Raising a lower bound with T1 and T2 operators, a few at a time: 7 electrons in 6 orbitals of H₃C···CH₃···NHCH₃ with C1 2.72 Å from C5 and 1.57 Å from N

The reacting complex H₃C···CH₃···NHCH₃, with C1 2.72 Å from C5 and 1.57 Å from N, in a straight line. Bond lengths in Å: C5–H7 1.08. We keep 7 electrons in 6 localized ROHF/6-31G* orbitals of the doublet, and freeze the other 28. Filled in the mean field: 1 = σ(C5–H7), 2 = sp(N), 3 = σ(C1–N). Half filled: 4 = sp(C5). Empty: 5 = σ*(C1–N), 6 = σ*(C5–H7).

Let a_p and b_p remove an up and a down electron from orbital p, and E_pq = a_p†a_q + b_p†b_q. Then H = Σ h_pq E_pq + ½ Σ (pq|rs) (E_pq E_rs − δ_qr E_ps) is defined by these rounded integrals, with h_pq = h_qp and (pq|rs) = (qp|rs) = (rs|pq). Any others are set to zero. That can drop small repulsion integrals, apart from their mean field, which we add to h. With that and the rounding, this H is only a model of the active space. Energies are in millihartree.
h11 = −2323, h22 = −2513, h33 = −2818, h44 = −1918, h55 = −1992, h66 = −1416, h13 = 7, h14 = −58, h15 = −9, h16 = −122, h23 = −157, h24 = −5, h25 = 68, h26 = −2, h34 = −36, h35 = 245, h36 = 7, h45 = 48, h46 = −33, h56 = −7
(11|11) = 695, (11|22) = 114, (11|33) = 139, (11|44) = 462, (11|55) = 154, (11|66) = 635, (22|22) = 721, (22|33) = 505, (22|44) = 134, (22|55) = 479, (22|66) = 113, (33|33) = 700, (33|44) = 172, (33|55) = 629, (33|66) = 138, (44|44) = 591, (44|55) = 194, (44|66) = 461, (55|55) = 626, (55|66) = 152, (66|66) = 633
(14|14) = 37, (16|16) = 152, (23|23) = 34, (25|25) = 28, (34|34) = 5, (35|35) = 167, (45|45) = 7, (46|46) = 30
(11|14) = −10, (11|15) = 5, (11|16) = 2, (11|24) = 5, (11|25) = −4, (11|34) = −17, (11|35) = 19, (11|45) = 31, (11|46) = 28, (22|14) = 6, (22|16) = 5, (22|23) = 33, (22|24) = −7, (22|25) = −8, (22|26) = 2, (22|34) = 30, (22|35) = −143, (22|36) = −2, (22|45) = −31, (33|14) = 10, (33|16) = 9, (33|23) = 21, (33|24) = −2, (33|25) = −30, (33|34) = 36, (33|35) = −52, (33|36) = −3, (33|45) = −31, (44|13) = −2, (44|14) = 35, (44|15) = 5, (44|16) = 103, (44|24) = 6, (44|25) = −5, (44|34) = −24, (44|35) = 28, (44|45) = 38, (44|46) = −5, (55|14) = 12, (55|16) = 12, (55|23) = 14, (55|24) = −2, (55|25) = −24, (55|34) = 28, (55|35) = −13, (55|36) = −3, (55|45) = −26, (66|14) = −14, (66|15) = 4, (66|16) = −11, (66|24) = 5, (66|25) = −3, (66|34) = −17, (66|35) = 19, (66|45) = 32, (66|46) = 17
(13|14) = −2, (14|15) = 4, (14|16) = 22, (14|34) = −2, (14|35) = 3, (14|45) = 2, (14|46) = 19, (14|56) = 3, (15|16) = 2, (15|46) = 3, (16|34) = −4, (16|35) = 3, (16|45) = 11, (16|46) = −20, (23|24) = 3, (23|25) = −26, (23|35) = −12, (24|25) = −3, (24|35) = 2, (25|35) = −4, (34|35) = −14, (34|45) = −4, (35|45) = 13, (46|56) = 3

E₀ is the lowest energy of this finite-basis H for 7 electrons with total spin 1/2. ⟨H⟩ is linear in the moments γ_pq = ⟨E_pq⟩ and Γ(pq|rs) = ⟨E_pq E_rs⟩ − δ_qr γ_ps, the spin-free one- and two-electron reduced density matrices (RDMs). As H is real, we can take the state to be real, with γ_pq = γ_qp and Γ(pq|rs) = Γ(rs|pq) = Γ(qp|sr). Minimizing ⟨H⟩ over all values of the moments that meet a chosen set of necessary conditions is a semidefinite program, and gives a lower bound (the variational 2-RDM method, or bootstrap).

Our operators are the excitations E_pq, the triplet excitations M_pq = √6 b_p†a_q, the singlet pairs S_pq = b_q a_p + b_p a_q, the triplet pairs T_pq = √6 a_q a_p, the hole pairs S† and T†, and c_p = √2 a_p and c†. The square roots only clear fractions. Averaging a state over all directions of its spin leaves γ and Γ unchanged, so we always do so, for trial states too. Then γ and Γ determine the averages of our operators' products, through ⟨a_p†a_q⟩ = γ_pq/2, ⟨a_p†b_r†b_s a_q⟩ = [2Γ(pq|rs) + Γ(ps|rq)]/6 and ⟨a_p†a_r†a_s a_q⟩ = [Γ(pq|rs) − Γ(ps|rq)]/6, and the same with a and b exchanged.

The N-representability conditions that we impose are:
- Sum rules, two for the number of electrons and one for the total spin: Σ γ_pp = 7, Σ_r Γ(pq|rr) = 6γ_pq and Σ Γ(pq|qp) = −12.
- The square O†O has ⟨O†O⟩ ≥ 0 for every real combination O of the operators in a chosen basis, so that their moment matrix ⟨A†B⟩ is positive semidefinite. It has a block for each type of operator, and the constant 1 counts as type E. Complete blocks give the P (S, T), Q (S†, T†) and G (E, M) conditions.

For a cubic operator O, the three-body terms cancel in the anticommutator {O†, O} = O†O + OO†, which we take as its square. So ⟨{O†, O}⟩ ≥ 0 is one more condition on the same moments (Erdahl). Cubic operators in the basis get blocks of their own, with entries ⟨{A†, B}⟩. The blocks Ec and Ma hold the products E_pq c_r (spin 1/2) and M_pq a_r (spin 3/2), and if complete they give the T2 condition. Sc and Ta hold S_pq c_r (spin 1/2) and T_pq a_r (spin 3/2), and give T1. Not all are independent, as S_pq c_r + S_qr c_p + S_rp c_q = 0.

This H is small enough to diagonalize, so we do that first. To make a trial state, we take the main kets of the exact lowest state, and optimize and round their amplitudes. This trial state, which we don't normalize, gives an upper bound. In its kets, pq creates the singlet pair a_p†b_q† + a_q†b_p†, pp creates a_p†b_p†, and a lone p creates a_p†.
ψ = 1000|11 22 33 4⟩ − 106|11 22 55 4⟩ − 87|22 33 66 4⟩ + 28|22 33 46 1⟩ − 18|11 33 55 4⟩ + 18|22 33 44 6⟩ − 15|22 33 66 1⟩ − 13|11 22 44 5⟩ − 12|11 23 55 4⟩ + 11|11 22 55 3⟩ + 11|16 22 33 4⟩ + 9|22 55 66 4⟩ − 7|11 22 45 3⟩ − 6|11 22 33 6⟩ − 6|16 22 33 5⟩ + 3|11 22 44 3⟩ − 3|11 23 44 5⟩ − 3|11 33 44 5⟩ − 2|15 22 33 6⟩ − 2|16 22 44 3⟩ + 2|22 33 44 5⟩ + 2|22 35 44 1⟩ − 2|22 44 55 6⟩ − 2|22 46 55 1⟩ + 2|22 55 66 1⟩ + 2|33 55 66 4⟩ − |14 22 33 5⟩ − |16 22 35 4⟩ − |22 33 56 4⟩ + |22 44 66 5⟩ + |23 55 66 4⟩
Its energy is U ≈ −10685.551, and its correlation energy, counted from its first ket, is 34. The orbitals hold 1.98, 2.00, 1.98, 1.00, 0.02 and 0.02 electrons. By the gap we mean U minus the lower bound, and by a gain or loss a rise or fall of the lower bound. We also use E₀ to judge our progress and decide when to stop.

We start with every linear and quadratic operator in the basis. The bound is then −10687.120.

At each step we look for single operators or small groups that would rule out the current minimizer, and shortlist them, mainly by cheap estimates that use ψ. We try each candidate by solving again, and keep the one that raises the bound most per operator. Those that we show or work through are picked afterwards: the winner, and a sample that favours large gains and violations. Choices are made before rounding, and ties or very near ties are broken arbitrarily. Gains, losses and computed bounds follow from the rounded gaps, so a very small gain or loss shows as zero. Moments, matrix entries, weights and other diagnostics are each rounded from unrounded values, so they can disagree in the last digits, or show as zero when small. Numbers are computed in floating point unless they are called proved. Proved bounds are rounded outwards, and the windows between them come from the printed numbers, as do percentages. By the minimizer we mean the optimal moments, taken near their analytic centre if they aren't unique.

The dual solution is a certificate: it writes ⟨H⟩ as the bound plus nonnegative terms, such as weighted squares. A term's slack is its value in ψ, so the slacks add up to the gap and show where the bound, or ψ, falls short. In a tight certificate, an operator's square can therefore have a large weight only if the operator nearly annihilates ψ. A certificate's split into squares isn't unique, so squares that we quote in different places can come from different splits.

Step 1. The gap is 1.569. We try 23 candidates, and show 9.
Slack in each block or other part of the certificate, leaving out any that rounds to zero: E 0.53, M 0.71, S 0.14, S† 0.13, T 0.06.
Terms with most slack, taking at most one from each block: the square of M16 + 0.37 M11 + 0.3 M66 − 0.09 M61 + … with weight 173 has 0.51; the square of E16 − 0.3 E22 − 0.25 E33 + 1.3 + … with weight 191 has 0.23.
(a) The minimizer has Γ(14|46) = −0.066 (−0.042 in ψ; coefficient 38 in ⟨H⟩, counting every term with this moment) and Γ(46|64) = −0.012 (−0.007 in ψ; coefficient 30 in ⟨H⟩). For A = S14c6, B = S46c1, C = S66c4 and D = S11c4,
⟨{A†, A}⟩ = 4 − 2γ11 − 2γ44 − 2γ66 + 2Γ(11|44) + Γ(11|66) + 2Γ(14|41) + Γ(44|66) = −0.006
⟨{A†, B}⟩ = −2 + γ11 + γ44 + γ66 − Γ(11|44) − Γ(14|41) + Γ(16|61) − Γ(44|66) − Γ(46|64) = 0.006, ⟨{B†, B}⟩ = 4 − 2γ11 − 2γ44 − 2γ66 + Γ(11|44) + Γ(11|66) + 2Γ(44|66) + 2Γ(46|64) = −0.006
⟨{A†, C}⟩ = 2γ16 − 2Γ(14|46) − 2Γ(16|44) − 2Γ(16|66) = 0.13, ⟨{B†, C}⟩ = 2γ16 + 2Γ(14|46) − 2Γ(16|66) = −0.14, ⟨{C†, C}⟩ = 8 − 4γ44 − 8γ66 + 4Γ(44|66) + 4Γ(66|66) = 4.00
⟨{A†, D}⟩ = 2γ16 − 2Γ(11|16) + 2Γ(14|46) = −0.13, ⟨{B†, D}⟩ = 2γ16 − 2Γ(11|16) − 2Γ(14|46) − 2Γ(16|44) = 0.14, ⟨{C†, D}⟩ = 4Γ(16|16) = −0.71, ⟨{D†, D}⟩ = 8 − 8γ11 − 4γ44 + 4Γ(11|11) + 4Γ(11|44) = 4.00
So O = A − B − 0.1C + 0.06D has ⟨{O†, O}⟩ = −0.047, against 0.019 in ψ.
Adding S11c4, S14c6, S46c1 and S66c4 gains 0.368.
(b) The minimizer has Γ(44|66) = 0.0190 (0.0168 in ψ). For A = E41c6,
⟨{A†, A}⟩ = 2γ44 + Γ(11|66) + 2Γ(14|41) − Γ(44|66) = −0.0053
So O = A has ⟨{O†, O}⟩ = −0.0053, against 0.0043 in ψ.
Adding E41c6 gains 0.036.
Gains from other candidates: E46c1 → 0.035; M35a6 and M53a6 → 0.002; M43a5 → 0.018; S14c6, S46c1 and S66c4 → 0.235; S34c5 → 0.000; S46c1 → 0.043; T34a5 → 0.022.
We keep S11c4, S14c6, S46c1 and S66c4. To see why S46c1 and S11c4 go together, note that S46c1|22 33 46 1⟩ = S11c4|11 22 33 4⟩ and S46c1|16 22 33 4⟩ = −0.5 S11c4|11 22 33 4⟩. In ψ, |22 33 46 1⟩, |16 22 33 4⟩ and |11 22 33 4⟩ have amplitudes 28, 11 and 1000, so they cancel in S46c1 − 0.022 S11c4. Its square averages to 0.0017 in ψ, against 0.0041 for S46c1 alone. The new certificate has S11c4 in the square of S46c1 − 0.7 S14c6 − 0.05 S11c4 + 0.05 S66c4, with weight 14, and its cross terms with S11c4 supply 0.81 of the coefficient 4 of Γ(11|16) in ⟨H⟩.

Step 2. The gap is 1.201. We try 30 candidates, and show 7.
(a) The minimizer has Γ(34|43) = −0.993 (−0.988 in ψ; coefficient 5 in ⟨H⟩). For A = E43c5,
⟨{A†, A}⟩ = 2γ44 + Γ(33|55) + 2Γ(34|43) − Γ(44|55) = −0.008
So O = A has ⟨{O†, O}⟩ = −0.0080, against 0.0018 in ψ.
Adding E43c5 gains 0.009. The new minimizer satisfies this square mainly by moving Γ(34|43) from −0.9931 to −0.9891.
(b) The minimizer has γ66 = 0.0179 (0.0170 in ψ). For A = T14a6,
⟨{A†, A}⟩ = 6 − 3γ11 − 3γ44 − 3γ66 + Γ(11|44) + Γ(11|66) − Γ(14|41) − Γ(16|61) + Γ(44|66) − Γ(46|64) = −0.008
So O = A has ⟨{O†, O}⟩ = −0.0080, against 0.00001 in ψ.
Adding T14a6 gains 0.515.
Gains from other candidates: M11a4 → 0.182; M41a6 → 0.297; S34c5 and S45c3 → 0.158; S44c1 → 0.010; S66c1 → 0.011.
We keep T14a6, which takes three electrons from σ(C5–H7), sp(C5) and σ*(C5–H7).

Step 3. The gap is 0.686. We try 30 candidates, and show 10.
Terms with most slack: the square of M16 − 0.09 M61 − 0.08 M46 − 0.07 M66 + … with weight 112 has 0.11; the square of E55 + 0.94 E33 + 0.7 E22 − 4.26 + … with weight 27 has 0.11.
(a) The minimizer has γ66 = 0.0177 (0.0170 in ψ) and Γ(14|61) = 0.0075 (0.0060 in ψ; coefficient 44 in ⟨H⟩). For A = S66c1, B = S14c6 and C = S11c4,
⟨{A†, A}⟩ = 8 − 4γ11 − 8γ66 + 4Γ(11|66) + 4Γ(66|66) = −0.0002
⟨{A†, B}⟩ = 2γ46 − 2Γ(11|46) − 2Γ(14|61) − 2Γ(46|66) = −0.0013, ⟨{B†, B}⟩ = 4 − 2γ11 − 2γ44 − 2γ66 + 2Γ(11|44) + Γ(11|66) + 2Γ(14|41) + Γ(44|66) = 0.003
⟨{A†, C}⟩ = −4Γ(16|46) = −0.08, ⟨{B†, C}⟩ = 2γ16 − 2Γ(11|16) + 2Γ(14|46) = −0.08, ⟨{C†, C}⟩ = 8 − 8γ11 − 4γ44 + 4Γ(11|11) + 4Γ(11|44) = 3.99
So O = A + 0.6B + 0.03C has ⟨{O†, O}⟩ = −0.0048, against 0.00044 in ψ.
Adding S66c1 gains 0.052.
(b) The minimizer has Γ(11|55) = 0.021 (0.048 in ψ) and γ45 = −0.0035 (−0.0015 in ψ; coefficient 96 in ⟨H⟩). For A = T14a6 and B = T15a6,
⟨{A†, A}⟩ = 6 − 3γ11 − 3γ44 − 3γ66 + Γ(11|44) + Γ(11|66) − Γ(14|41) − Γ(16|61) + Γ(44|66) − Γ(46|64) = 0
⟨{A†, B}⟩ = −3γ45 + Γ(11|45) − Γ(14|51) + Γ(45|66) − Γ(46|65) = 0.0046, ⟨{B†, B}⟩ = 6 − 3γ11 − 3γ55 − 3γ66 + Γ(11|55) + Γ(11|66) − Γ(15|51) − Γ(16|61) + Γ(55|66) − Γ(56|65) = 0.002
So O = A − 0.8B has ⟨{O†, O}⟩ = −0.0061, against 0.0025 in ψ.
Adding T15a6 gains 0.007.
Gains from other candidates: E35c5, E55c3 and E63c6 → 0.013; M31a5 and M51a3 → 0.004; S11c6 → 0.002; S14c5 → 0.004; S15c4 → 0.009; S33c6 and S55c6 → 0.006; S34c6, S44c1 and S56c1 → 0.086; S44c1 → 0.040.
We keep S66c1, which takes three electrons from σ(C5–H7) and σ*(C5–H7). Note that S66c1|22 33 66 1⟩ = S11c4|11 22 33 4⟩. These kets have amplitudes −15 and 1000 in ψ, so they cancel in S66c1 + 0.015 S11c4. Its square averages to 0.000079 in ψ, against 0.0010 for S66c1 alone. The new certificate has S66c1 in the square of S66c1 + 0.91 S14c6 + 0.04 S11c4 + 0.03 S46c1 + …, with weight 14.

Step 4. The gap is 0.634. We try 30 candidates, and show 12.
Slack by part: E 0.29, M 0.16, S 0.02, S† 0.14, T† 0.01, Sc 0.01.
(a) The minimizer has Γ(33|66) = 0.007 (0.034 in ψ). For A = S33c6 and B = S55c6,
⟨{A†, A}⟩ = 8 − 8γ33 − 4γ66 + 4Γ(33|33) + 4Γ(33|66) = 0.051
⟨{A†, B}⟩ = 4Γ(35|35) = −0.84, ⟨{B†, B}⟩ = 8 − 8γ55 − 4γ66 + 4Γ(55|55) + 4Γ(55|66) = 7.94
So O = A + 0.1B has ⟨{O†, O}⟩ = −0.038, against 0.068 in ψ.
Adding S33c6 and S55c6 gains 0.010, and separately they gain 0.001 and 0.000.
(b) The minimizer has γ14 = −0.0008 (0.0008 in ψ; coefficient −116 in ⟨H⟩). For A = S14c6, B = S44c6 and C = S11c4,
⟨{A†, A}⟩ = 4 − 2γ11 − 2γ44 − 2γ66 + 2Γ(11|44) + Γ(11|66) + 2Γ(14|41) + Γ(44|66) = 0.0033
⟨{A†, B}⟩ = −4γ14 + 4Γ(14|44) + 2Γ(14|66) = 0.0030, ⟨{B†, B}⟩ = 8 − 8γ44 − 4γ66 + 4Γ(44|44) + 4Γ(44|66) = 0.0048
⟨{A†, C}⟩ = 2γ16 − 2Γ(11|16) + 2Γ(14|46) = −0.085, ⟨{B†, C}⟩ = −4Γ(14|16) = 0.078, ⟨{C†, C}⟩ = 8 − 8γ11 − 4γ44 + 4Γ(11|11) + 4Γ(11|44) = 3.99
So O = A − 0.8B + 0.04C has ⟨{O†, O}⟩ = −0.0038, against 0.0027 in ψ.
Adding S44c6 gains 0.061.
(c) The minimizer has Γ(45|64) = 0.007 (0.000 in ψ; coefficient 0 in ⟨H⟩) and Γ(11|55) = 0.022 (0.048 in ψ). For A = T14a6 and B = T14a5,
⟨{A†, A}⟩ = 6 − 3γ11 − 3γ44 − 3γ66 + Γ(11|44) + Γ(11|66) − Γ(14|41) − Γ(16|61) + Γ(44|66) − Γ(46|64) = 0
⟨{A†, B}⟩ = −3γ56 + Γ(11|56) − Γ(15|61) + Γ(44|56) − Γ(45|64) = −0.0082, ⟨{B†, B}⟩ = 6 − 3γ11 − 3γ44 − 3γ55 + Γ(11|44) + Γ(11|55) − Γ(14|41) − Γ(15|51) + Γ(44|55) − Γ(45|54) = 0.017
So O = A + 0.4B has ⟨{O†, O}⟩ = −0.0038, against 0.0094 in ψ.
Adding T14a5 gains 0.020.
Gains from other candidates: E35c5, E55c3 and E66c3 → 0.019; M35a6 and M53a6 → 0.008; S15c6 → 0.025; S16c3 → 0.015; S44c1 → 0.021; S45c6 → 0.019; S46c3 → 0.015; S56c1 → 0.032; T15a6 → 0.007.
We keep S44c6, which takes three electrons from sp(C5) and σ*(C5–H7).

Step 5. The gap is 0.573. We try 30 candidates, and show 9.
(a) The minimizer has Γ(55|66) = 0.026 (0.000 in ψ), γ33 = 1.98, γ55 = 0.024, γ66 = 0.018, Γ(33|55) = 0.00, Γ(35|35) = −0.210, Γ(55|55) = 0.024 and Γ(66|66) = 0.016. For O = E55c3 − 0.6 E66c3 − 0.2 E35c5,
⟨{O†, O}⟩ = [2γ55 + 2Γ(55|55)] + 0.36[2γ66 + 2Γ(66|66)] + 0.04[γ33 − Γ(33|55) + Γ(55|55)] − 2.4Γ(55|66) + 0.8Γ(35|35) = 0.096 + 0.024 + 0.080 − 0.062 − 0.168 = −0.030, against 0.030 in ψ.
Adding E35c5, E55c3 and E66c3 gains 0.024, though none of them helps alone.
(b) The minimizer has Γ(14|51) = −0.002 (0.001 in ψ; coefficient 8 in ⟨H⟩) and Γ(11|55) = 0.023 (0.048 in ψ). For A = S44c1 and B = S14c5,
⟨{A†, A}⟩ = 8 − 4γ11 − 8γ44 + 4Γ(11|44) + 4Γ(44|44) = −0.0007
⟨{A†, B}⟩ = 2γ45 + 2Γ(14|51) − 2Γ(44|45) = −0.0101, ⟨{B†, B}⟩ = 4 − 2γ11 − 2γ44 − 2γ55 + 2Γ(11|44) + Γ(11|55) + 2Γ(14|41) + Γ(44|55) = 0.016
So O = A + 0.5B has ⟨{O†, O}⟩ = −0.0068, against 0.016 in ψ.
Adding S14c5 and S44c1 gains 0.027, and separately they gain 0.007 and 0.012.
(c) The minimizer has Γ(45|66) = −0.008 (0.000 in ψ; coefficient 64 in ⟨H⟩) and Γ(56|65) = −0.013 (0.000 in ψ; coefficient 0 in ⟨H⟩). For A = S46c1, B = S56c1 and C = S11c4,
⟨{A†, A}⟩ = 4 − 2γ11 − 2γ44 − 2γ66 + Γ(11|44) + Γ(11|66) + 2Γ(44|66) + 2Γ(46|64) = 0.004
⟨{A†, B}⟩ = −2γ45 + Γ(11|45) + 2Γ(45|66) + 2Γ(46|65) = −0.0077, ⟨{B†, B}⟩ = 4 − 2γ11 − 2γ55 − 2γ66 + Γ(11|55) + Γ(11|66) + 2Γ(55|66) + 2Γ(56|65) = 0.002
⟨{A†, C}⟩ = 2γ16 − 2Γ(11|16) − 2Γ(14|46) − 2Γ(16|44) = 0.10, ⟨{B†, C}⟩ = −2Γ(15|46) − 2Γ(16|45) = 0.06, ⟨{C†, C}⟩ = 8 − 8γ11 − 4γ44 + 4Γ(11|11) + 4Γ(11|44) = 3.99
So O = A + B − 0.04C has ⟨{O†, O}⟩ = −0.016, against 0.0047 in ψ.
Adding S56c1 gains 0.039.
Gains from other candidates: M11a5, M54a5 and M65a6 → 0.024; S13c6 → 0.006; S15c6 → 0.036; S16c3 → 0.005; T14a5 and T15a6 → 0.035; T15a6 → 0.016.
We keep S56c1, which takes three electrons from σ(C5–H7), σ*(C1–N) and σ*(C5–H7). Since S56c1 takes an electron from the nearly empty σ*(C5–H7), and its adjoint puts an electron into the nearly full σ(C5–H7), both nearly annihilate ψ, and its square averages to only 0.0020 there. The new certificate has S56c1 in the square of S14c6 − 0.27 S56c1 − 0.17 S46c1 − 0.09 S44c6 + …, with weight 12, and its cross terms with S56c1 supply 6.6 of the coefficient 8 of Γ(14|51) in ⟨H⟩.

Step 6. The gap is 0.534. We try 30 candidates, and show 9.
(a) The minimizer has Γ(46|46) = −0.0005 (0.0000 in ψ; coefficient 30 in ⟨H⟩). For A = S44c1 and B = S66c1,
⟨{A†, A}⟩ = 8 − 4γ11 − 8γ44 + 4Γ(11|44) + 4Γ(44|44) = −0.0013
⟨{A†, B}⟩ = 4Γ(46|46) = −0.0021, ⟨{B†, B}⟩ = 8 − 4γ11 − 8γ66 + 4Γ(11|66) + 4Γ(66|66) = 0.001
So O = A + 0.6B has ⟨{O†, O}⟩ = −0.0035, against 0.0031 in ψ.
Adding S44c1 gains 0.012.
(b) The minimizer has γ66 = 0.0174 (0.0170 in ψ). For A = T14a6 and B = T45a6,
⟨{A†, A}⟩ = 6 − 3γ11 − 3γ44 − 3γ66 + Γ(11|44) + Γ(11|66) − Γ(14|41) − Γ(16|61) + Γ(44|66) − Γ(46|64) = 0
⟨{A†, B}⟩ = 3γ15 + Γ(14|45) − Γ(15|44) − Γ(15|66) + Γ(16|65) = −0.030, ⟨{B†, B}⟩ = 6 − 3γ44 − 3γ55 − 3γ66 + Γ(44|55) + Γ(44|66) − Γ(45|54) − Γ(46|64) + Γ(55|66) − Γ(56|65) = 2.96
So O = A + 0.01B has ⟨{O†, O}⟩ = −0.00030, against 0.00031 in ψ.
Adding T45a6 gains 0.018.
(c) The minimizer has γ66 = 0.0174 (0.0170 in ψ). For A = S14c6, B = S11c4, C = S66c4 and D = S66c5,
⟨{A†, A}⟩ = 4 − 2γ11 − 2γ44 − 2γ66 + 2Γ(11|44) + Γ(11|66) + 2Γ(14|41) + Γ(44|66) = 0.00327
⟨{A†, B}⟩ = 2γ16 − 2Γ(11|16) + 2Γ(14|46) = −0.0852, ⟨{B†, B}⟩ = 8 − 8γ11 − 4γ44 + 4Γ(11|11) + 4Γ(11|44) = 3.99
⟨{A†, C}⟩ = 2γ16 − 2Γ(14|46) − 2Γ(16|44) − 2Γ(16|66) = 0.0855, ⟨{B†, C}⟩ = 4Γ(16|16) = −0.69, ⟨{C†, C}⟩ = 8 − 4γ44 − 8γ66 + 4Γ(44|66) + 4Γ(66|66) = 4.00
⟨{A†, D}⟩ = −2Γ(15|46) − 2Γ(16|45) = 0.060, ⟨{B†, D}⟩ = 0, ⟨{C†, D}⟩ = −4γ45 + 4Γ(45|66) = −0.01, ⟨{D†, D}⟩ = 8 − 4γ55 − 8γ66 + 4Γ(55|66) + 4Γ(66|66) = 7.91
So O = A + 0.02B − 0.02C − 0.008D has ⟨{O†, O}⟩ = −0.00027, against 0.00039 in ψ.
Adding S66c5 gains 0.029.
Gains from other candidates: E43c5 → 0.002; M54a5 → 0.005; S13c6 → 0.012; S16c3 → 0.010; S46c5 → 0.010; T14a5 → 0.006.
We keep S66c5, which takes three electrons from σ*(C1–N) and σ*(C5–H7).

In tables, O combines the new operators, and perhaps some already in the basis, so that its square has a negative average at the minimizer.

Step 7. The gap is 0.505. We try 29 candidates, and show 10.
add | O | ⟨{O†, O}⟩ | in ψ | gain
E43c5 | E43c5 | −0.0033 | 0.0018 | 0.002
M54a5 | M54a5 | −0.0063 | 0.00080 | 0.005
S13c6 | S13c6 − 0.8 S14c6 | −0.012 | 0.0040 | 0.013
S14c5 | S46c1 + 0.9 S66c1 + 0.3 S14c5 + 0.02 S66c4 | −0.0024 | 0.0040 | 0.017
S36c1 | S36c1 + 0.7 S14c6 | −0.0052 | 0.0033 | 0.010
S44c1 | S44c1 + 0.7 S46c1 + 0.03 S66c4 | −0.0088 | 0.0026 | 0.016
S44c1, S45c1 | S44c1 + 0.7 S46c1 − 0.4 S45c1 | −0.011 | 0.018 | 0.027
S45c6 | S14c6 + 0.03 S45c6 + 0.02 S11c4 − 0.02 S66c4 | −0.0017 | 0.0017 | 0.038
S46c5 | S14c6 + 0.02 S11c4 − 0.02 S46c5 − 0.02 S66c4 − 0.006 S66c5 | −0.00031 | 0.00093 | 0.017
T45a6 | T14a6 + 0.01 T45a6 | −0.00035 | 0.00031 | 0.023
We keep S45c6, which takes three electrons from sp(C5), σ*(C1–N) and σ*(C5–H7).

Step 8. The gap is 0.467. We try 30 candidates, and show 11.
Terms with most slack: the square of E55 + 0.99 E33 + 0.79 E22 − 2.3 + … with weight 123 has 0.07; the square of S44† + 0.52 S11† + 0.23 S14† − 0.18 S35† + … with weight 81 has 0.05.
(a) For A = E43c5,
⟨{A†, A}⟩ = 2γ44 + Γ(33|55) + 2Γ(34|43) − Γ(44|55) = −0.0029
So O = A has ⟨{O†, O}⟩ = −0.0029, against 0.0018 in ψ.
Adding E43c5 gains 0.001.
(b) The minimizer has Γ(14|15) = −0.010 (−0.002 in ψ; coefficient 8 in ⟨H⟩) and γ66 = 0.01736 (0.01704 in ψ). For A = S11c6, B = S45c6 and C = S66c4,
⟨{A†, A}⟩ = 8 − 8γ11 − 4γ66 + 4Γ(11|11) + 4Γ(11|66) = 0.0009
⟨{A†, B}⟩ = 4Γ(14|15) = −0.041, ⟨{B†, B}⟩ = 4 − 2γ44 − 2γ55 − 2γ66 + 2Γ(44|55) + Γ(44|66) + 2Γ(45|54) + Γ(55|66) = 1.98
⟨{A†, C}⟩ = −4Γ(14|16) = 0.077, ⟨{B†, C}⟩ = 2γ56 − 2Γ(44|56) − 2Γ(45|64) − 2Γ(56|66) = −0.01, ⟨{C†, C}⟩ = 8 − 4γ44 − 8γ66 + 4Γ(44|66) + 4Γ(66|66) = 4.00
So O = A + 0.02B − 0.02C has ⟨{O†, O}⟩ = −0.0014, against 0.00060 in ψ.
Adding S11c6 gains 0.038.
(c) The minimizer has Γ(33|66) = 0.015 (0.034 in ψ). For A = S36c1 and B = S14c6,
⟨{A†, A}⟩ = 4 − 2γ11 − 2γ33 − 2γ66 + Γ(11|33) + Γ(11|66) + 2Γ(33|66) + 2Γ(36|63) = 0
⟨{A†, B}⟩ = γ34 − Γ(11|34) − Γ(13|41) − Γ(34|66) − Γ(36|64) = −0.0060, ⟨{B†, B}⟩ = 4 − 2γ11 − 2γ44 − 2γ66 + 2Γ(11|44) + Γ(11|66) + 2Γ(14|41) + Γ(44|66) = 0.004
So O = A + 0.7B has ⟨{O†, O}⟩ = −0.0064, against 0.0033 in ψ.
Adding S36c1 gains 0.012.
Gains from other candidates: M11a5, M43a5 and M53a5 → 0.020; M43a5 and M53a5 → 0.012; S13c6 → 0.014; S15c6 → 0.004; S45c1 → 0.009; S46c3 → 0.001; S56c3 → 0.001; T13a6 → 0.005.
We keep S11c6, which takes three electrons from σ(C5–H7) and σ*(C5–H7). Since S11c6 takes an electron from the nearly empty σ*(C5–H7), and its adjoint puts an electron into the nearly full σ(C5–H7), both nearly annihilate ψ, and its square averages to only 0.0015 there. The new certificate has S11c6 in the square of S11c6 − 0.38 S66c1 + 0.08 S44c6 − 0.04 S14c6 + …, with weight 41, and its cross terms with S11c6 supply −126 of the coefficient −244 of γ16 in ⟨H⟩.

Step 9. The gap is 0.429. We try 29 candidates, and show 10.
(a) The minimizer has Γ(33|66) = 0.016 (0.034 in ψ). For A = S36c5 and B = S66c1,
⟨{A†, A}⟩ = 4 − 2γ33 − 2γ55 − 2γ66 + Γ(33|55) + 2Γ(33|66) + 2Γ(36|63) + Γ(55|66) = −0.00021
⟨{A†, B}⟩ = 2Γ(15|63) = −0.00021, ⟨{B†, B}⟩ = 8 − 4γ11 − 8γ66 + 4Γ(11|66) + 4Γ(66|66) = 0.0010
So O = A + 0.2B has ⟨{O†, O}⟩ = −0.00025, against 0.00060 in ψ.
Adding S36c5 gains 0.001.
(b) The minimizer has Γ(11|46) = −0.0146 (−0.0124 in ψ; coefficient 56 in ⟨H⟩) and Γ(44|46) = 0.0005 (0.0016 in ψ; coefficient −10 in ⟨H⟩). For A = S44c1, B = S46c1 and C = S66c4,
⟨{A†, A}⟩ = 8 − 4γ11 − 8γ44 + 4Γ(11|44) + 4Γ(44|44) = −0.001
⟨{A†, B}⟩ = −4γ46 + 2Γ(11|46) + 4Γ(44|46) = −0.0033, ⟨{B†, B}⟩ = 4 − 2γ11 − 2γ44 − 2γ66 + Γ(11|44) + Γ(11|66) + 2Γ(44|66) + 2Γ(46|64) = 0.004
⟨{A†, C}⟩ = −4Γ(16|46) = −0.06, ⟨{B†, C}⟩ = 2γ16 + 2Γ(14|46) − 2Γ(16|66) = −0.10, ⟨{C†, C}⟩ = 8 − 4γ44 − 8γ66 + 4Γ(44|66) + 4Γ(66|66) = 4.00
So O = A + 0.7B + 0.03C has ⟨{O†, O}⟩ = −0.0079, against 0.0026 in ψ.
Adding S44c1 gains 0.023.
Gains from other candidates: M54a5 → 0.002; S13c6 → 0.011; S14c5 and S44c5 → 0.033; S15c3 → 0.001; S34c6 → 0.004; S45c1 → 0.019; T13a6 → 0.002; T15a6 → 0.017.
We keep S44c1, which takes three electrons from σ(C5–H7) and sp(C5). The new certificate has S44c1 in the square of S11c6 + 0.32 S44c1 + 0.19 S46c1 − 0.09 S14c6 + …, with weight 27, and its cross terms with S44c1 supply −16 of the coefficient −66 of γ46 in ⟨H⟩.

Step 10. The gap is 0.406. We try 30 candidates, and show 10.
(a) The minimizer has Γ(33|66) = 0.014 (0.034 in ψ) and Γ(13|31) = −1.970 (−1.960 in ψ; coefficient 0 in ⟨H⟩). For A = S13c6 and B = S14c6,
⟨{A†, A}⟩ = 4 − 2γ11 − 2γ33 − 2γ66 + 2Γ(11|33) + Γ(11|66) + 2Γ(13|31) + Γ(33|66) = 0.000
⟨{A†, B}⟩ = −2γ34 + 2Γ(11|34) + 2Γ(13|41) + Γ(34|66) = 0.010, ⟨{B†, B}⟩ = 4 − 2γ11 − 2γ44 − 2γ66 + 2Γ(11|44) + Γ(11|66) + 2Γ(14|41) + Γ(44|66) = 0.004
So O = A − 0.8B has ⟨{O†, O}⟩ = −0.013, against 0.0040 in ψ.
Adding S13c6 gains 0.015.
(b) The minimizer has Γ(14|55) = −0.006 (0.000 in ψ; coefficient 24 in ⟨H⟩) and Γ(11|55) = 0.028 (0.048 in ψ). For A = S44c5 and B = S14c5,
⟨{A†, A}⟩ = 8 − 8γ44 − 4γ55 + 4Γ(44|44) + 4Γ(44|55) = −0.002
⟨{A†, B}⟩ = −4γ14 + 4Γ(14|44) + 2Γ(14|55) = −0.018, ⟨{B†, B}⟩ = 4 − 2γ11 − 2γ44 − 2γ55 + 2Γ(11|44) + Γ(11|55) + 2Γ(14|41) + Γ(44|55) = 0.021
So O = A + 0.5B has ⟨{O†, O}⟩ = −0.015, against 0.0075 in ψ.
Adding S14c5 and S44c5 gains 0.025, and separately they gain 0.005 and 0.009.
Gains from other candidates: M11a5 and M43a5 → 0.007; S15c6 → 0.003; S16c5 → 0.003; S34c5 → 0.002; S36c1 → 0.011; S45c1 → 0.014; T13a5 → 0.001; T13a6 → 0.003.
We keep S13c6, which takes three electrons from σ(C5–H7), σ(C1–N) and σ*(C5–H7). The new certificate has S13c6 in the square of S13c6 − 0.71 S14c6 − 0.62 S44c6 + 0.5 S46c1 + …, with weight 1.4, and its cross terms with S13c6 supply −5.5 of the coefficient −34 of Γ(11|34) in ⟨H⟩.

Step 11. The gap is 0.391. We try 30 candidates, and show 14.
(a) The minimizer has Γ(11|55) = 0.025 (0.048 in ψ) and Γ(56|65) = −0.012 (0.000 in ψ; coefficient 0 in ⟨H⟩). For A = S56c1, B = S45c1 and C = S44c6,
⟨{A†, A}⟩ = 4 − 2γ11 − 2γ55 − 2γ66 + Γ(11|55) + Γ(11|66) + 2Γ(55|66) + 2Γ(56|65) = 0.0026
⟨{A†, B}⟩ = −2γ46 + Γ(11|46) + 2Γ(45|56) + 2Γ(46|55) = −0.0097, ⟨{B†, B}⟩ = 4 − 2γ11 − 2γ44 − 2γ55 + Γ(11|44) + Γ(11|55) + 2Γ(44|55) + 2Γ(45|54) = 0.022
⟨{A†, C}⟩ = −2Γ(14|54) = 0.0005, ⟨{B†, C}⟩ = 2Γ(16|54) = 0.0031, ⟨{C†, C}⟩ = 8 − 8γ44 − 4γ66 + 4Γ(44|44) + 4Γ(44|66) = 0.003
So O = A + 0.5B − 0.4C has ⟨{O†, O}⟩ = −0.0028, against 0.0094 in ψ.
Adding S45c1 gains 0.016.
(b) The minimizer has Γ(33|66) = 0.011 (0.034 in ψ) and γ34 = −0.0057 (−0.0042 in ψ; coefficient −72 in ⟨H⟩). For A = T14a6 and B = T13a6,
⟨{A†, A}⟩ = 6 − 3γ11 − 3γ44 − 3γ66 + Γ(11|44) + Γ(11|66) − Γ(14|41) − Γ(16|61) + Γ(44|66) − Γ(46|64) = 0
⟨{A†, B}⟩ = −3γ34 + Γ(11|34) − Γ(13|41) + Γ(34|66) − Γ(36|64) = 0.0022, ⟨{B†, B}⟩ = 6 − 3γ11 − 3γ33 − 3γ66 + Γ(11|33) + Γ(11|66) − Γ(13|31) − Γ(16|61) + Γ(33|66) − Γ(36|63) = 0.0021
So O = A − 0.6B has ⟨{O†, O}⟩ = −0.0019, against 0.0011 in ψ.
Adding T13a6 gains 0.016.
(c) The minimizer has Γ(34|56) = 0.0020 (0.0000 in ψ; coefficient 0 in ⟨H⟩). For A = S34c5 and B = S44c6,
⟨{A†, A}⟩ = 4 − 2γ33 − 2γ44 − 2γ55 + 2Γ(33|44) + Γ(33|55) + 2Γ(34|43) + Γ(44|55) = −0.0028
⟨{A†, B}⟩ = 2Γ(34|56) = 0.0040, ⟨{B†, B}⟩ = 8 − 8γ44 − 4γ66 + 4Γ(44|44) + 4Γ(44|66) = 0.003
So O = A − 0.5B has ⟨{O†, O}⟩ = −0.0061, against 0.0017 in ψ.
Adding S34c5 gains 0.004.
Gains from other candidates: E43c5 → 0.001; M54a5 → 0.002; S11c5, S14c5 and S44c5 → 0.030; S13c5 → 0.002; S14c5 and S44c5 → 0.028; S15c4 → 0.011; S15c4 and S44c5 → 0.025; S34c6 → 0.012; S36c1 → 0.007; S45c3 → 0.002; T13a5 → 0.002.
We keep S45c1, which takes three electrons from σ(C5–H7), sp(C5) and σ*(C1–N).

Steps 12 to 17, showing only what we keep:
step | gap | add | O | ⟨{O†, O}⟩ | in ψ | gain
12 | 0.375 | T13a6, T15a6 | T14a6 − 0.4 T13a6 + 0.4 T15a6 | −0.0025 | 0.00087 | 0.031
13 | 0.344 | S34c6 | S13c6 − 0.5 S34c6 | −0.0030 | 0.010 | 0.010
14 | 0.334 | S34c1 | S46c1 − 0.4 S14c6 − 0.03 S11c4 + 0.03 S66c4 − 0.02 S34c1 | −0.00079 | 0.00088 | 0.009
15 | 0.325 | M54a5 | M54a5 | −0.0075 | 0.00080 | 0.007
16 | 0.318 | S44c5 | S44c5 − 0.5 S14c6 − 0.3 S45c1 | −0.0058 | 0.0058 | 0.006
17 | 0.312 | S14c5 | S44c5 + 0.5 S14c5 | −0.0045 | 0.0075 | 0.005

Step 18. The gap is 0.307. We try 46 candidates, and show 4.
Terms with most slack: the square of E33 + E55 + 0.75 E22 − 3.59 + … with weight 313 has 0.06; the square of M35 − 0.6 M55 − 0.34 M33 − 0.3 M23 + … with weight 104 has 0.039.
Gains from some candidates: M35a6 and M53a6 → 0.001; S35c6 → 0.002; S36c1 → 0.002; S44c3 → 0.000.
A larger group can help where its members can't. So when progress is slow, we may also add many of a block's operators at once, and repeatedly drop those that the certificate needs least. Of the groups along the way that are small enough for one step (never over 14) and keep over 15% of the gain that the pruning starts with, we take the one that gains most per operator. Blocks that are hardly violated or lack fewer than four operators are left out. A dash means that the operators added gain too little to be worth pruning, or that pruning left no such group. In blocks Ec, Ma and Sc the pruning starts from only 64 of the missing operators.
block | lowest eigenvalue if complete | missing operators | gain from all | group left by pruning | its gain | per operator
Ec | −0.043 | 216 | 0.216 | E22c3, E35c5, E44c3, E45c3, E55c3, E66c3 | 0.012 | 0.0020
Ma | −0.026 | 89 | 0.093 | M22a4, M23a4, M23a5, M33a4, M33a5, M43a4, M43a5, M44a5, M51a5, M53a4, M53a5, M54a6, M55a6, M65a6 | 0.016 | 0.0011
Sc | −0.037 | 73 | 0.100 | S22c3, S22c5, S33c2, S33c4, S33c5, S45c3, S55c3, S55c4 | 0.047 | 0.0059
Ta | −0.0018 | 17 | 0.011 | T23a5, T24a5 | 0.006 | 0.0030
We keep S22c3, S22c5, S33c2, S33c4, S33c5, S45c3, S55c3 and S55c4.

Step 19, showing only what we keep:
step | gap | add | O | ⟨{O†, O}⟩ | in ψ | gain
19 | 0.260 | S34c5 | S33c5 + 0.9 S34c5 − 0.2 S22c5 + 0.02 S55c4 | −0.0010 | 0.00095 | 0.009

At steps 10, 17 and 19 we also tried adding many operators at once and pruning them, but got no better small group. With 30 operators added, the bound is −10685.802 and the gap is 0.251. We stop here, after trying two more steps and undoing them, because they gain little per operator. The first one's best candidate, S44c3, would gain only 0.003. Adding many operators at once and pruning them gives no better small group.

Gains from completing one block: Ec → 0.161; Ma → 0.058; Sc → 0.044; Ta → 0.005.
Completing every cubic block would leave a gap of 0.083.

To see which of the first 18 choices still matter, we take each out of the final basis in turn:
operators | gain when added | loss if removed now
S11c4, S14c6, S46c1, S66c4 | 0.368 | 0.988
T14a6 | 0.515 | 0.263
S66c1 | 0.052 | 0.045
S44c6 | 0.061 | 0.026
S56c1 | 0.039 | 0.030
S66c5 | 0.029 | 0.019
S45c6 | 0.038 | 0.039
S11c6 | 0.038 | 0.051
S44c1 | 0.023 | 0.029
S13c6 | 0.015 | 0.016
S45c1 | 0.016 | 0.013
T13a6, T15a6 | 0.031 | 0.020
S34c6 | 0.010 | 0.011
S34c1 | 0.009 | 0.004
M54a5 | 0.007 | 0.000
S44c5 | 0.006 | 0.013
S14c5 | 0.005 | 0.008
S22c3, S22c5, S33c2, S33c4, S33c5, S45c3, S55c3, S55c4 | 0.047 | 0.055

The sum-of-squares certificate for the conditions that we chose, rounded to rational numbers and verified in exact arithmetic, proves E₀ ≥ −10685.803. These are some of its main squares:
weight | operator | slack
461 | E16 − 0.44 E66 − 0.44 E11 + 1.52 + … | 0.039
308 | E35 − 0.44 E33 − 0.44 E22 + 1.81 + … | 0.017
152 | M35 − 0.1 M53 − 0.07 M55 + 0.07 M25 + … | 0.014
120 | E33 + 0.99 E55 + 0.92 E22 − 4.03 + … | 0.013
57 | S14c6 − 0.54 S46c1 − 0.2 S56c1 + 0.11 S66c1 + … | 0.018
37 | S33c5 − 0.59 S55c3 − 0.25 S66c1 + 0.21 S34c5 + … | 0.015
The sum E33 + E55 counts the electrons in σ(C1–N) and σ*(C1–N) together, and that number fluctuates much less than its parts: its variance is 0.0019 in ψ, against 0.045 for E33 alone.

With the trial state, we have proved −10685.803 ≤ E₀ ≤ −10685.550, a window of 0.253, or 0.74% of ψ's correlation energy. Our earlier diagonalization gave E₀ ≈ −10685.585, so the lower bound is off by 0.218 and the upper by 0.035.